NO¹⁴⁺ at a bond length of 2.5, lowest π state: a lower bound from the local energy, built term by term

An electron moves around two fixed nuclei on the z axis: A, of charge 8, at z = −1.25, and B, of charge 7, at z = 1.25. Its distances are a from A and b from B. E is the lowest level with angular momentum 1 about the z axis. In atomic units, without the constant Coulomb energy between A and B,
  H = −∇²/2 + V, with V = −8/a − 7/b.
A large variational calculation gives E ≈ −10.78168 (computed), and the continuum for this symmetry starts at 0. The task is to prove a lower bound without a basis set.

The configurations are |a − b| ≤ 2.5 ≤ a + b. Let c = (a² + b² − 6.25)/(2ab), the cosine of the angle between the directions to A and B. The lowest state is unique and has no nodes beyond those that its symmetry forces, so it is χ times a function of a and b, where χ = x + iy. As ∇²χ = 0, ∇²(χf) = χΔf, where Δf = ∇²f + 2∇χ·∇f/χ. Then
  |∇a|² = 1, |∇b|² = 1, ∇a·∇b = c, Δa = 4/a, Δb = 4/b.

The local energy of φ = χ exp(−S) is
  W = Hφ/φ = V + ΔS/2 − |∇S|²/2.
For any state ψ of this form, integration by parts gives ⟨ψ|H − W|ψ⟩ = ∫|∇ψ − ψ∇φ/φ|²/2 ≥ 0, so E ≥ inf W (Barta's inequality). Here S must be finite inside the region. It may have cusps, but no kink across a surface, which would add a delta function to W. W is concave in the coefficients of S, so optimizing them is a convex problem with one constraint for each configuration, and only a few constraints are active. Adding a multiple of f to S changes W at the rate Δf/2 − ∇S·∇f. It can raise the best bound by at most its coefficient times the sum of these rates, weighted by the active constraints' Lagrange multipliers. Limits are for ε → 0⁺. Where W diverges, the constraint is that its leading coefficient is not negative, and the rates are those of that coefficient. The rates use the printed coefficients. Multipliers and optimized values are only computed. The multipliers add up to 1, apart from those where W diverges, and negligible ones are left out. “Proved” means that W ≥ the bound, with its denominators cleared, was verified rigorously for all configurations by Bernstein subdivision. Proved bounds are rounded down, and the gaps and their percentages come from the bounds and E as printed.

Start with S = αa + βb, for which
  W = 2(α − 4)/a + (2β − 7)/b − α²/2 − β²/2 − αβc.
With β = 3.5 and α = 4, E ≥ −28.2 is proved, which leaves a gap of 17 to the computed E.
At the optimum, the active constraints are:
  (1) a = 0.5, b = 3 (on the axis, on the side of A): W = −α²/2 − αβ − β²/2 + 4α + 2β/3 − 55/3, multiplier 1
  (2) a = 2.5 + ε, b = ε (at B): εW → 2β − 7, multiplier 3.4
  (3) a = ε, b = 2.5 + ε (at A): εW → 2α − 8, multiplier 1.8
Constraint (1) lies on a = b − 2.5, where
  W = (2β − 7)/b − (α + β)²/2 + 4(α − 4)/(2b − 5).

Each new term comes from a scan of simple ones, with constants sized from the variational wave function. Every candidate in turn is added, with all the coefficients roughly optimized, and one is picked by how much of the gap it closes, with a penalty for a long Δf. The other candidates shown are sampled afterwards, favouring those that gain, but leaving out any that beat it or nearly tie. Pairs of the candidates shown are tried too, though some may be skipped. A pair is kept only if it looks clearly better than those tried that include the term picked and have no tiny coefficient. The search also tries dropping a term that it added earlier, or changing any constant in it. These tries are reported only when they are adopted.

Round 1. About 19 candidates are tried for a term γf, including these:
  f = (a − b)⁶, Δf = 24(a − b)⁵/a − 24(a − b)⁵/b + 60(1 − c)(a − b)⁴.
  f = 1/(a + b), Δf = −4/(a(a + b)²) − 4/(b(a + b)²) + 4(1 + c)/(a + b)³.
  f = ln(7.5 − a + b), Δf = −4/(a(7.5 − a + b)) + 4/(b(7.5 − a + b)) + 2(c − 1)/(7.5 − a + b)².
  f = (a − b)⁵, Δf = 20(a − b)⁴/a − 20(a − b)⁴/b + 40(1 − c)(a − b)³.
  f = a², Δf = 10. It makes ε²W → −2γ² at a = 1/ε + 2.5, b = 1/ε, so γ = 0.
One more from the sample is left out, because its weighted sum of rates is unreliable.
With all the coefficients optimized again:
  f | rates at (1), (2), (3) | weighted sum | best γ | bound
  (a − b)⁶ | −2000, −1200, −1200 | −8200 | −0.0045 | −13.2
  1/(a + b) | 0.94, −0.32, −0.32 | −0.72 | no gain (meaning under about 1% of what is left to gain)
  ln(7.5 − a + b) | −0.33, 0.4, −0.2 | 0.67 | 37 | −11.1
  (a − b)⁵ | 650, −390, 390 | 26 | no gain
Keep ln(7.5 − a + b), so that S = αa + βb + γ ln(7.5 − a + b).
With γ = 37, β = −3.65 and α = 7.9, E ≥ −11.11 is proved, which leaves a gap of 0.33.
At the optimum, the active constraints are:
  (1) a = 0.49, b = 2.53 (on the side of A): multiplier 0.95
  (2) a = 2.62, b = 0.41 (on the side of B): multiplier 0.05

Round 2. About 16 candidates are tried for a term δf, including these:
  f = (a − b)⁵.
  f = 1/(a² + b²), Δf = −2(25 + 2a² + 2b²)/(a² + b²)³.
  f = a². It makes ε²W → −2δ² at a = 1/ε + 2.5, b = 1/ε, so δ = 0.
  f = a²/(0.5 + a), Δf = 10/(0.5 + a) − 8a/(0.5 + a)² + 2a²/(0.5 + a)³.
  f = a²/(2 + a²), Δf = 4(10 + a²)/(2 + a²)³.
With all the coefficients optimized again:
  f | rates at (1), (2) | weighted sum | best δ | bound
  (a − b)⁵ | −130, −170 | −130 | −0.0013 | −10.95
  1/(a² + b²) | 0.058, 0.17 | 0.064 | 0.94 | −11.04
  a²/(0.5 + a) | 0.28, −1.3 | 0.20 | 0.22 | −11.05
  a²/(2 + a²) | 0.24, −0.23 | 0.22 | 0.25 | −11.05
Keep (a − b)⁵, so that S = αa + βb + γ ln(7.5 − a + b) + δ(a − b)⁵.
With δ = −0.0013, γ = 39, β = −4 and α = 8.19, E ≥ −10.958 is proved, which leaves a gap of 0.18.
At the optimum, the active constraints are:
  (1) a = 0.568, b = 2.454 (on the side of A): multiplier 0.85
  (2) a = 0.26, b = 2.76 (on the axis, on the side of A): multiplier 0.11
  (3) a = 2.56, b = 0.47 (on the side of B): multiplier 0.04

Round 3. About 13 candidates are tried for a term ηf, including these:
  f = a². It makes ε²W → −2η² at a = 1/ε + 2.5, b = 1/ε, so η = 0.
  f = a²/(0.2 + a²), Δf = 50(1 + a²)/(1 + 5a²)³.
  f = ln(2.7 + a − b), Δf = 4/(a(2.7 + a − b)) − 4/(b(2.7 + a − b)) + 2(c − 1)/(2.7 + a − b)².
  f = b/(0.5 + a), Δf = 4/(b(0.5 + a)) − 4b/(a(0.5 + a)²) − 2c/(0.5 + a)² + 2b/(0.5 + a)³.
  f = 1/(a² + b²).
  f = 1/(a + b).
With all the coefficients optimized again:
  f | rates at (1), (2), (3) | weighted sum | best η | bound
  a²/(0.2 + a²) | −1.4, 5.1, −0.031 | −0.63 | −0.049 | −10.929
  ln(2.7 + a − b) | −2.5, 35, −0.36 | 1.7 | 0.054 | −10.916
  b/(0.5 + a) | 3.3, −17, 0.27 | 0.95 | 0.0044 | −10.950
  1/(a² + b²) | 0.0095, 0.34, 0.12 | 0.050 | 0.62 | −10.929
  1/(a + b) | 0.075, 0.14, 0.095 | 0.083 | 0.55 | −10.909
Keep 1/(a + b), so that S = αa + βb + γ ln(7.5 − a + b) + δ(a − b)⁵ + η/(a + b).
With η = 0.55, δ = −0.0013, γ = 39, β = −3.93 and α = 8.243, E ≥ −10.912 is proved, which leaves a gap of 0.13.
At the optimum, the active constraints are:
  (1) a = 0.655, b = 2.54 (on the side of A): multiplier 0.64
  (2) a = 0.35, b = 2.85 (on the axis, on the side of A): multiplier 0.16
  (3) a = 0.305, b = 2.195 (between A and B, on the side of A): multiplier 0.15
  (4) a = 2.65, b = 0.56 (on the side of B): multiplier 0.05
Constraint (3) lies on a = 1.25 + 0.5ℓ, b = 1.25 − 0.5ℓ for some ℓ, where
  W = 40δℓ³ − 16γ/((15 − 2ℓ)(5 + 2ℓ)) + 16γ/((15 − 2ℓ)(5 − 2ℓ)) − 8γ/(15 − 2ℓ)² + 8(25α − 4η − 100)/(25(5 + 2ℓ)) + 40δℓ⁴/(5 + 2ℓ) + 4(50β − 8η − 175)/(25(5 − 2ℓ)) − 40δℓ⁴/(5 − 2ℓ) − (α − β + 10δℓ⁴ − 4γ/(15 − 2ℓ))²/2.

Round 4. About 12 candidates are tried for a term ζf, including these:
  f = a²/(0.2 + a²).
  f = ln(2.7 + a − b).
  f = b/(2 + a), Δf = 4/(b(2 + a)) − 4b/(a(2 + a)²) − 2c/(2 + a)² + 2b/(2 + a)³.
  f = b/(0.5 + a).
With all the coefficients optimized again:
  f | rates at (1), (2), (3), (4) | weighted sum | best ζ | bound
  a²/(0.2 + a²) | −1.5, 1.0, 3.4, −0.038 | −0.29 | no gain
  ln(2.7 + a − b) | −2.1, 25, −5.2, −0.29 | 1.9 | 0.057 | −10.872
  b/(2 + a) | 0.369, −2.23, 1.19, 0.00333 | 0.058 | no gain
  b/(0.5 + a) | 3.1, −6.8, 1.8, 0.027 | 1.2 | no gain
Keep ln(2.7 + a − b), so that S = αa + βb + γ ln(7.5 − a + b) + δ(a − b)⁵ + η/(a + b) + ζ ln(2.7 + a − b).
With ζ = 0.06, η = 0.56, δ = −0.0025, γ = 40.3, β = −4.083 and α = 8.388, E ≥ −10.875 is proved, which leaves a gap of 0.093.
The search went further, but those steps are left out, as each gained little or was not proved.

In all, S = 8.388a − 4.083b + 40.3 ln(7.5 − a + b) − 0.0025(a − b)⁵ + 0.56/(a + b) + 0.06 ln(2.7 + a − b)
gives E ≥ −10.875. The gap is 0.54% of the first one, and 0.87% of the binding energy. Optimized, all the terms give −10.872, and leaving out one that was added earlier would give:
  without ln(7.5 − a + b): −13.1
  without (a − b)⁵: −10.99
  without 1/(a + b): −10.916